Bounding an observable with 2-RDM conditions: 6 electrons in 7 orbitals of dimethylzinc with its C1–Zn–C3 angle at 135°

Dimethylzinc (C₂H₆Zn, SMILES C[Zn]C, with its heavy atoms numbered from the left), with its C1–Zn–C3 angle set to 135°. Its heavy atoms lie in the xy plane. Bond lengths in Å: C1–Zn, Zn–C3 2.04. We keep 6 electrons in 7 localized RHF/def2-SVP orbitals, and freeze the other 42. Filled in the mean field: 1 = d(Zn), 2 = σ(C1–Zn), 3 = σ(Zn–C3). Empty: 4 = py(Zn), 5 = pz(Zn), 6 = σ*(C1–Zn–C3), 7 = σ*′(C1–Zn–C3).

H = Σ h_pq E_pq + ½ Σ (pq|rs)(E_pq E_rs − δ_qr E_ps), where E_pq = a_p†a_q + b_p†b_q, and a and b annihilate up and down electrons. Our bounds are for this finite model, defined by these rounded integrals, with h_pq = h_qp, (pq|rs) = (qp|rs) = (rs|pq) and all others zero. Repulsion integrals under 10 were replaced by their mean field. All energies are in millihartree.
h11 = −3347, h22 = −2115, h33 = −2115, h44 = −1613, h55 = −1676, h66 = −1684, h77 = −1369, h12 = −91, h13 = −91, h14 = 10, h16 = 138, h23 = −89, h24 = −38, h26 = 97, h27 = 49, h34 = −38, h36 = 97, h37 = −49, h46 = −56, h47 = 1
(11|11) = 1113, (11|22) = 365, (11|33) = 365, (11|44) = 378, (11|55) = 395, (11|66) = 385, (11|77) = 360, (22|22) = 525, (22|33) = 207, (22|44) = 276, (22|55) = 286, (22|66) = 344, (22|77) = 319, (33|33) = 525, (33|44) = 276, (33|55) = 286, (33|66) = 344, (33|77) = 319, (44|44) = 326, (44|55) = 292, (44|66) = 281, (44|77) = 272, (55|55) = 340, (55|66) = 294, (55|77) = 278, (66|66) = 344, (66|77) = 310, (77|77) = 308
(16|16) = 17, (24|24) = 19, (25|25) = 20, (26|26) = 69, (27|27) = 42, (34|34) = 19, (35|35) = 20, (36|36) = 69, (37|37) = 43, (45|45) = 20, (46|46) = 36, (47|47) = 17, (56|56) = 44, (57|57) = 16, (67|67) = 85
(11|12) = 27, (11|13) = 27, (11|14) = −10, (11|16) = −99, (11|23) = 19, (11|26) = −56, (11|27) = −41, (11|36) = −56, (11|37) = 41, (22|12) = 17, (22|16) = −10, (22|24) = 16, (22|26) = 87, (22|27) = 33, (22|34) = 11, (22|36) = −41, (22|46) = −20, (22|47) = 10, (22|67) = 109, (33|13) = 17, (33|16) = −10, (33|24) = 11, (33|26) = −41, (33|34) = 16, (33|36) = 87, (33|37) = −33, (33|46) = −20, (33|47) = −10, (33|67) = −109, (44|26) = −25, (44|27) = −19, (44|36) = −25, (44|37) = 19, (55|23) = 10, (55|26) = −27, (55|27) = −20, (55|36) = −27, (55|37) = 20, (66|16) = −10, (66|24) = 12, (66|26) = 16, (66|27) = 18, (66|34) = 12, (66|36) = 16, (66|37) = −18, (66|46) = −21, (77|16) = −12, (77|26) = 11, (77|36) = 11
(14|46) = 12, (15|56) = 15, (23|26) = −10, (23|36) = −10, (24|34) = 12, (24|46) = −22, (25|35) = 13, (25|56) = −26, (26|27) = 45, (26|67) = 48, (27|67) = 15, (34|46) = −23, (35|56) = −26, (36|37) = −45, (36|67) = −48, (37|67) = 15, (47|67) = 10

We want two-sided bounds on A = m2n6, a charge correlation of σ(C1–Zn) and σ*(C1–Zn–C3), in the lowest singlet. Which conditions matter for it? The variational 2-RDM (two-electron reduced density matrix) lower bound, or bootstrap, is a semidefinite program. Its unknowns are the one- and two-body moments (expectation values), and it minimizes ⟨H⟩ under conditions that the true state meets. The moments that it finds, the minimizer, need not be those of any state. They can be taken real, and averaged over spin rotations and the changes of orbitals' signs that leave H unchanged. We start with the sum rules ⟨N⟩ = 6, ⟨E_pq N⟩ = 6⟨E_pq⟩ and ⟨S²⟩ = 0, and with ⟨O†O⟩ ≥ 0 for every O that removes two electrons (the P condition), adds two (Q) or moves one (G). To bound A, we minimize ⟨A⟩ or ⟨−A⟩ instead, with the ceiling ⟨H⟩ ≤ −9266.06, which is just above the energy of the trial state. At each step we try further conditions, going on to larger ones, up to a limit, if none gains much. We shortlist them by their results, and from that list keep the cheapest that narrows the range at least half as much as the best. Tables also give the gain in the energy bound.

For orbital 1, say, α1 = a1†a1, β1 = b1†b1, α1′ = 1 − α1, n1 = E11, m1 = 2 − n1, S1 is its spin, and s1 and d1 project on single and double occupation. A configuration lists the number of electrons in each orbital. We compare with a trial state, here the lowest singlet eigenvector, at −9266.066. Its main configurations, with their weights rounded down, are 2220000 97.5%, 2020020 0.54%, 2200020 0.54%, 2200011 0.37%, 2020011 0.37%, 2200002 0.09%. Numbers are computed in floating point unless they are called proved. Proved bounds are rounded outwards. Unproved energies and gains can be off by 1 in their last digit, as we round them so that they add up. Working uses the printed numbers, an expectation value given without working uses the unrounded moments, and a 0 may be a small number rounded.

The trial state has ⟨A⟩ = 0.0316. Adding λA to H, made Hermitian, would change its energy by λ⟨A⟩ − ½χλ² to second order, with χ = 0.24 per hartree. So actual states with a small extra energy g can shift ⟨A⟩ by about √(2χg). P, Q and G bound the energy by −9267.120, which is g = 1.060 below the ceiling, and that suggests a range of ±0.0226. Diagonalizing H + λA for all λ shows that actual singlet states within that g shift it by −0.0184 and +0.0268 at most.

Step 1. The range is 0.0170 to 0.0689, a width of 0.0519. We always look at the end that is further from the trial state's value. Here that is the upper end, the minimizer of ⟨−A⟩. We show a few of the moments, rounded, in units of 10⁻⁵. We mostly pick ones that differ a lot from the trial state's, or that A or a test below depends on.
moment | meaning | trial state | minimizer
d5 | pz(Zn) doubly occupied | 108 | 241
m2 | holes in σ(C1–Zn) | 2408 | 4333
m2n6 | holes in σ(C1–Zn) times electrons in σ*(C1–Zn–C3) | 3163 | 6892
S5·S6 | spin correlation of pz(Zn) and σ*(C1–Zn–C3) | 0 | 18
E62² | a pair from σ(C1–Zn) to σ*(C1–Zn–C3) | −14718 | −20992
E63² | a pair from σ(Zn–C3) to σ*(C1–Zn–C3) | −14713 | −16310
E52E35 | electrons from σ(C1–Zn) to pz(Zn) and from pz(Zn) to σ(Zn–C3) | 94 | −11
Against the trial state, the minimizer changes the terms of H that move no electrons by +11.25. Among the others, it saves most on moving a pair from σ(C1–Zn) to σ*(C1–Zn–C3) (−4.33).
With K = n4 + n5 + n6 + n7 electrons excited, ⟨K(K − 1)⟩/⟨K⟩ would be 1 for double excitations alone. It is 1.01 in the trial state and 1.60 in the minimizer, whose excitations come in larger bunches.

In the first two steps we search separately for broken equations ⟨[H, E_pq]⟩ = 0, and may reserve a numbered test for one of them, even if other kinds of test promise more. To find the other numbered tests, we scan thousands of simple inequalities at the minimizer, and pick a few that it breaks, favouring short ones with a large estimated gain.

(1) An eigenstate's energy doesn't change to first order when σ*(C1–Zn–C3) is rotated into σ*′(C1–Zn–C3), so ⟨[H, E76]⟩ = 0. We write out the commutator's largest terms, with the moments as plain numbers, and add the others last.
⟨[H, E76]⟩ = ⟨45 E62² − 45 E63² − 86.5 m2n6 + 86.5 m3n6 + 45 E73² − 45 E72² − 27 E62E72 + …⟩ = 45(−0.20992) − 45(−0.1631) − 86.5(0.06892) + 86.5(0.04441) + 45(−0.06613) − 45(−0.0657) − 27(−0.09894) + 0.138 ≈ −1.437, which is impossible.

Erdahl's T2 condition is ⟨O†O + OO†⟩ ≥ 0 for any sum O of products of a creator followed by two annihilators. The three-body terms cancel.
(2) This tests the amplitude for moving an electron from σ(C1–Zn) to σ*(C1–Zn–C3) with the T2 operators u = b5†a5b6, v = b5†b2a5 and w = b5†b3a5, writing (u,v) for ⟨u†v + vu†⟩.
(u,u) = ⟨α5β5′β6 + α5′β5β6′⟩ = ⟨β5 − α5β5 + α5β6 − β5β6⟩ = 243 − 241 + 190 − 202 = −10, which is already impossible
(v,v) = ⟨β2α5β5′ + β2′α5′β5⟩ = ⟨α5 − β2′α5 + β2′β5 − α5β5⟩ = 243 − 225 + 226 − 241 = 3
(w,w) = ⟨β3α5β5′ + β3′α5′β5⟩ = ⟨α5 − β3′α5 + β3′β5 − α5β5⟩ = 243 − 237 + 238 − 241 = 3
(u,v) = ⟨−b6†b2α5 + b6†b2β5⟩ = −17 + 7 = −10
(u,w) = ⟨−b6†b3α5 + b6†b3β5⟩ = −7 + 2 = −5
(v,w) = ⟨b3†b2α5 − b3†b2β5⟩ = −1 − 2 = −3
For O = 2u + v + w, (O,O) = 4(−10) + 3 + 3 + 4(−10) + 4(−5) + 2(−3) = −100, which is impossible. The trial state gives 0.

(3) X = α5 + β6 − β5 takes integer values, so X(X − 1) ≥ 0.
⟨½X(X − 1)⟩ = ⟨β5 − α5β5 + α5β6 − β5β6⟩ = 243 − 241 + 190 − 202 = −10, which is impossible. The trial state gives 0.

T1 is like T2, but for products of three annihilators. Braces limit O to some orbitals. Doublet or quartet limits O to that spin. We can ask that a few orbitals have a positive reduced density matrix, with only the electron numbers and spins that the other orbitals can complete. Its higher moments are new unknowns, shared with any other condition on those orbitals. The Brillouin conditions are ⟨[H, E_pq]⟩ = 0, which holds in any eigenstate.
A condition's cost is its number of Lagrange multipliers: one for an equation or inequality, and r(r + 1)/2 for each spin block with r rows, which makes 3724 for P, Q and G.
To search for good orbitals for a type of condition, we estimate the gains of many choices for the end that we look at, solve with up to three of the most promising, and list the best for that end. Other candidates may just take the orbitals of a numbered test. In all we solve with 13 conditions, and list 9.
condition | cost | energy gain | least ⟨A⟩ | greatest ⟨A⟩ | width
(3) alone | 1 | 0.002 | 0.0171 | 0.0688 | 0.0517
(2) alone | 1 | 0.011 | 0.0171 | 0.0686 | 0.0515
(1) alone | 1 | 0.000 | 0.0174 | 0.0683 | 0.0509
(2) with any coefficients | 6 | 0.012 | 0.0171 | 0.0686 | 0.0515
Brillouin conditions | 21 | 0.000 | 0.0175 | 0.0679 | 0.0504
quartet T1 on {1,2,3,5,7} | 55 | 0.001 | 0.0170 | 0.0689 | 0.0519
T1 on {2,3,4,6} | 220 | 0.026 | 0.0170 | 0.0664 | 0.0494
density matrices of {2,3,6}, {2,6,7} and {4,6,7} | 315 | 0.267 | 0.0178 | 0.0596 | 0.0418
T2 on {2,3,6} | 423 | 0.059 | 0.0172 | 0.0674 | 0.0502
The Brillouin conditions close 0% of the energy gap, and 3% of the range. We keep the density matrices of {2,3,6}, {2,6,7} and {4,6,7}.

Step 2. We look at the upper end, the minimizer of ⟨−A⟩.
moment | meaning | trial state | minimizer
d5 | pz(Zn) doubly occupied | 108 | 165
m2 | holes in σ(C1–Zn) | 2408 | 3964
n6 | electrons in σ*(C1–Zn–C3) | 3185 | 4567
m2n6 | holes in σ(C1–Zn) times electrons in σ*(C1–Zn–C3) | 3163 | 5962
E62² | a pair from σ(C1–Zn) to σ*(C1–Zn–C3) | −14718 | −20292
⟨K(K − 1)⟩/⟨K⟩ is 1.38, against 1.01 in the trial state.

(4) W = 3 S3·S5 + 2 S2·S5 vanishes unless pz(Zn) has an unpaired electron. If only orbital 3 has one too, W ≥ −9/4, and if only 2 has, W ≥ −3/2. If both have, W is 5/4 in the quartet and −5/4 ± ½√7 in the doublets. So, rounding down, W ≥ −(21/8) s5.
⟨(21/8) s5 + 3 S3·S5 + 2 S2·S5⟩ = (21/8)(5) + 3(−7) + 2(−6) ≈ −19.9, which is impossible. The trial state gives 0.

(5) The spin of pz(Zn) can't pair fully with d(Zn), σ(C1–Zn) and σ(Zn–C3) at once. They have spin j ≤ 3/2, and its product with a spin ½ is at least −(j + 1)/2. So S5·(S1 + S2 + S3) ≥ −(5/4) s5.
⟨(5/4) s5 + S1·S5 + S2·S5 + S3·S5⟩ = −5, which is impossible. The trial state gives 0.

T2′ extends T2 by letting each of its two squares add its own single annihilators, on any of the same orbitals, to O. Three sets in braces give the orbitals for each of O's three factors.
We solve with 12 conditions, and list 7.
condition | cost | energy gain | least ⟨A⟩ | greatest ⟨A⟩ | width
(5) alone | 1 | 0.004 | 0.0178 | 0.0595 | 0.0417
Brillouin conditions | 21 | 0.015 | 0.0184 | 0.0581 | 0.0397
density matrix of {2,3,5} | 105 | 0.055 | 0.0182 | 0.0581 | 0.0399
(4) for every choice of orbitals | 210 | 0.007 | 0.0179 | 0.0595 | 0.0416
T2′ on {2,3}†{2,3}{2,6,7} | 520 | 0.103 | 0.0184 | 0.0577 | 0.0393
T2 on {2,3,7}†{2,3}{2,6,7} | 681 | 0.266 | 0.0191 | 0.0533 | 0.0342
T1 on {3,4,6}{2,3,4,6}{2,4,6,7} | 685 | 0.086 | 0.0183 | 0.0572 | 0.0389
We keep T2 on {2,3,7}†{2,3}{2,6,7}.

Step 3. We look at the upper end, the minimizer of ⟨−A⟩.
moment | meaning | trial state | minimizer
d5 | pz(Zn) doubly occupied | 108 | 139
m2 | holes in σ(C1–Zn) | 2408 | 3672
n6 | electrons in σ*(C1–Zn–C3) | 3185 | 4259
m2n6 | holes in σ(C1–Zn) times electrons in σ*(C1–Zn–C3) | 3163 | 5331
E62² | a pair from σ(C1–Zn) to σ*(C1–Zn–C3) | −14718 | −19194
⟨K(K − 1)⟩/⟨K⟩ is 1.18, against 1.01 in the trial state.

(6) X = α2′ + β5 − α5 takes integer values, so X(X − 1) ≥ 0.
⟨½X(X − 1)⟩ = ⟨α5 − α2′α5 + α2′β5 − α5β5⟩ = 140 − 77 + 73 − 139 = −3, which is impossible. The trial state gives 0.

(7) The spin of pz(Zn) can't pair fully with σ(C1–Zn), σ(Zn–C3) and σ*′(C1–Zn–C3) at once. They have spin j ≤ 3/2. So S5·(S2 + S3 + S7) ≥ −(5/4) s5.
⟨(5/4) s5 + S2·S5 + S3·S5 + S5·S7⟩ = (5/4)(3) + (−6) + (−2) + (−4) = −8.25, which is impossible. The trial state gives 0.

The stability condition is ⟨[O†, [H, O]]⟩ ≥ 0 for every combination O of the E_pq, which keeps N and S and so can't lower the energy.
We solve with 17 conditions, and list 10. From a long list like this one we also drop some at random, but never the best of all for that end.
condition | cost | energy gain | least ⟨A⟩ | greatest ⟨A⟩ | width
(7) alone | 1 | 0.003 | 0.0192 | 0.0533 | 0.0341
(6) alone | 1 | 0.000 | 0.0191 | 0.0533 | 0.0342
Brillouin conditions | 21 | 0.020 | 0.0198 | 0.0524 | 0.0326
density matrix of {2,3,5,7} | 902 | 0.012 | 0.0193 | 0.0529 | 0.0336
T2′ on {2,3,7}†{2,3}{2,3,6,7} | 1110 | 0.020 | 0.0192 | 0.0529 | 0.0337
stability condition | 1225 | 0.000 | 0.0191 | 0.0533 | 0.0342
density matrices of {2,3,4,6} and {2,3,6,7} | 1804 | 0.312 | 0.0228 | 0.0434 | 0.0206
quartet T2 on {1,2,3,4,6,7}†{2,4,6,7}{3,4,6,7} | 1830 | 0.254 | 0.0219 | 0.0454 | 0.0235
T1 on {1,2,3,4,6,7} | 2695 | 0.111 | 0.0204 | 0.0503 | 0.0299
T1 on {2,3,4,5,6,7} | 2695 | 0.150 | 0.0207 | 0.0488 | 0.0281
We keep the density matrices of {2,3,4,6} and {2,3,6,7}.

Step 4. We look at the upper end, the minimizer of ⟨−A⟩.
moment | meaning | trial state | minimizer
d5 | pz(Zn) doubly occupied | 108 | 123
m2 | holes in σ(C1–Zn) | 2408 | 3114
n6 | electrons in σ*(C1–Zn–C3) | 3185 | 3796
m2n6 | holes in σ(C1–Zn) times electrons in σ*(C1–Zn–C3) | 3163 | 4343
E62² | a pair from σ(C1–Zn) to σ*(C1–Zn–C3) | −14718 | −17499

(8) W = S3·S5 − 2 S5·S6 vanishes unless pz(Zn) has an unpaired electron. If only orbital 3 has one too, W ≥ −¾, and if only 6 has, W ≥ −½. If both have, W is −¼ in the quartet and ¼ ± ½√7 in the doublets. So, rounding down, W ≥ −(9/8) s5.
⟨(9/8) s5 + S3·S5 − 2 S5·S6⟩ = (9/8)(2) + (−2) − 2(3) = −5.75, which is impossible. The trial state gives 0.

We solve with 24 conditions, and list 10.
condition | cost | energy gain | least ⟨A⟩ | greatest ⟨A⟩ | width
Brillouin conditions | 21 | 0.001 | 0.0231 | 0.0429 | 0.0198
density matrix of {3,5,6} | 105 | 0.002 | 0.0228 | 0.0433 | 0.0205
(8) for every choice of orbitals | 210 | 0.001 | 0.0228 | 0.0434 | 0.0206
density matrices of {2,3,5}, {2,5,6}, {3,5,6} and {5,6,7} | 420 | 0.006 | 0.0229 | 0.0432 | 0.0203
T2′ on {3,5,6} | 606 | 0.002 | 0.0228 | 0.0433 | 0.0205
T1 on {1,2,3,6,7} | 875 | 0.012 | 0.0230 | 0.0430 | 0.0200
density matrix of {2,3,5,6} | 902 | 0.046 | 0.0236 | 0.0418 | 0.0182
T1 on {1,2,3,4,6,7} | 2695 | 0.035 | 0.0234 | 0.0422 | 0.0188
all of T1 | 6958 | 0.090 | 0.0246 | 0.0403 | 0.0157
T2′ on {1,2,3,6,7} | 10455 | 0.059 | 0.0239 | 0.0415 | 0.0176
We keep all of T1.

For comparison, we add whole conditions to P, Q and G in place of ours.
condition | cost | energy gap | width | width with the Brillouin conditions too
all of T1 | 6958 | 0.279 | 0.0244 | 0.0235
all of T2′ | 74781 | 0.009 | 0.0055 | 0.0053

For the conditions that we kept, the Lagrange multipliers write A and −A as constants plus terms with nonnegative expectation values (sum-of-squares certificates, too long to print). Rounding them and the trial state, checking in exact arithmetic and rounding the result outwards proves 0.0246 ≤ ⟨A⟩ ≤ 0.0403.